A two-electron InP quantum dot in a magnetic field

Two electrons move in a continuous plane with ħω₀ = 10 meV of parabolic confinement and a perpendicular field of 20 T. InP is modelled by one band with m* = 0.08, dielectric constant 12.5 and |g*| = 1.3, taking 1 hartree = 27211.4 meV and μ_B = 0.057884 meV/T as exact. Is the ground state a singlet or a triplet?

Bounds on ε, on energies and on the fields at which levels change order are rounded outwards (lower ones down, upper ones up). Percentages come from the printed bounds.

In meV, ½ħω_c = 0.057884 × 20/0.08 = 14.47100, ħω = √(10² + 14.47100²) = 17.59005, and the effective hartree is 27211.4 × 0.08/12.5² = 13.93224. So the relative motion is p² + r²/4 + λ/r with λ = √(13.93224/17.59005) = 0.8899732. If λ/r raises its lowest level of angular momentum m by ε, the energy is 17.59005(2 + m + ε) − 14.47100m, less 1.3 × 0.057884 × 20 = 1.50498 for the triplets of odd m. Only m ≥ 0 can win.

In the free state, Bazley gives ε ≥ min(λ/⟨r⟩, 2), and first order ε ≤ λ⟨r⟩/(2m + 1). The tangent 1/r ≥ 3/2a − r²/2a³ leaves an oscillator.
m | ⟨r⟩ | Bazley | a | tangent | first order
0 | √(π/2) | 0.710 | 1.6 | 0.8343 + 1(√0.5654 − 1), so 0.586 | 1.116
1 | (3/2)√(π/2) | 0.473 | 2.1 | 0.6357 + 2(√0.8078 − 1), so 0.433 | 0.558
2 | (15/8)√(π/2) | 0.378 | 2.5 | 0.5340 + 3(√0.8861 − 1), so 0.357 | 0.419

Now let f be that state times n powers of r. Rayleigh–Ritz gives upper bounds, and the inner projection λ/r ≥ λ|g⟩⟨g|r|g⟩⁻¹⟨g|, on the functions g = (free Hamiltonian − energy)f, gives lower ones.
m | at λ = 0 | simple bounds | n = 8
0 | 35.180 | [47.669, 54.811] | [51.15808, 51.15809]
1 | 36.794 | [45.114, 46.610] | [46.18035, 46.18036]
2 | 41.418 | [48.067, 48.789] | [48.62601, 48.62602]
The tangent at a = 2.9 puts m = 3 above 48.513 even with the Zeeman term, and rises by about 2.5 for each further m. So the ground state is the m = 1 triplet, with the m = 2 singlet 2.44565 to 2.44567 meV higher. The simple bounds already decide among the listed m.

The first five m have these energies at other fields, where a higher m may lie lower.
B (T) | ħω | λ | m = 0 | m = 1 | m = 2 | m = 3 | m = 4
0 | √(100 + 0²) = 10.00 | 1.180 | [31.436, 31.437] | [36.982, 36.983] | [45.399, 45.400] | [54.548, 54.549] | [64.000, 64.001]
5 | √(100 + 3.618²) = 10.63 | 1.145 | [33.134, 33.135] | [35.121, 35.122] | [40.874, 40.875] | [46.634, 46.635] | [53.461, 53.462]
10 | √(100 + 7.2355²) = 12.343 | 1.062 | [37.653, 37.654] | [36.841, 36.842] | [40.916, 40.917] | [44.317, 44.318] | [49.565, 49.566]
30 | √(100 + 21.71²) = 23.90 | 0.7635 | [66.888, 66.889] | [58.740, 58.741] | [60.609, 60.610] | [59.190, 59.191] | [62.777, 62.778]
40 | √(100 + 28.94²) = 30.62 | 0.6745 | [83.246, 83.247] | [72.422, 72.423] | [74.156, 74.157] | [71.282, 71.283] | [74.990, 74.991]
60 | √(100 + 43.41²) = 44.55 | 0.5592 | [116.302, 116.303] | [100.898, 100.899] | [102.930, 102.931] | [97.676, 97.677] | [102.139, 102.140]

These selected pairs of levels provably change order:
m | n | between (T) | width/upper end | time
0 and 1 | 2 | 8.407 and 8.434 | 0.32% | 0.30 s
0 and 1 | 3 | 8.42509 and 8.42606 | 0.012% | 0.27 s
0 and 1 | 4 | 8.42575 and 8.42581 | 0.00071% | 0.25 s
0 and 1 | 6 | 8.42578 and 8.42580 | 0.00024% | 0.23 s
1 and 3 | 8 | 32.47379 and 32.47380 | 3.1×10⁻⁵% | 0.31 s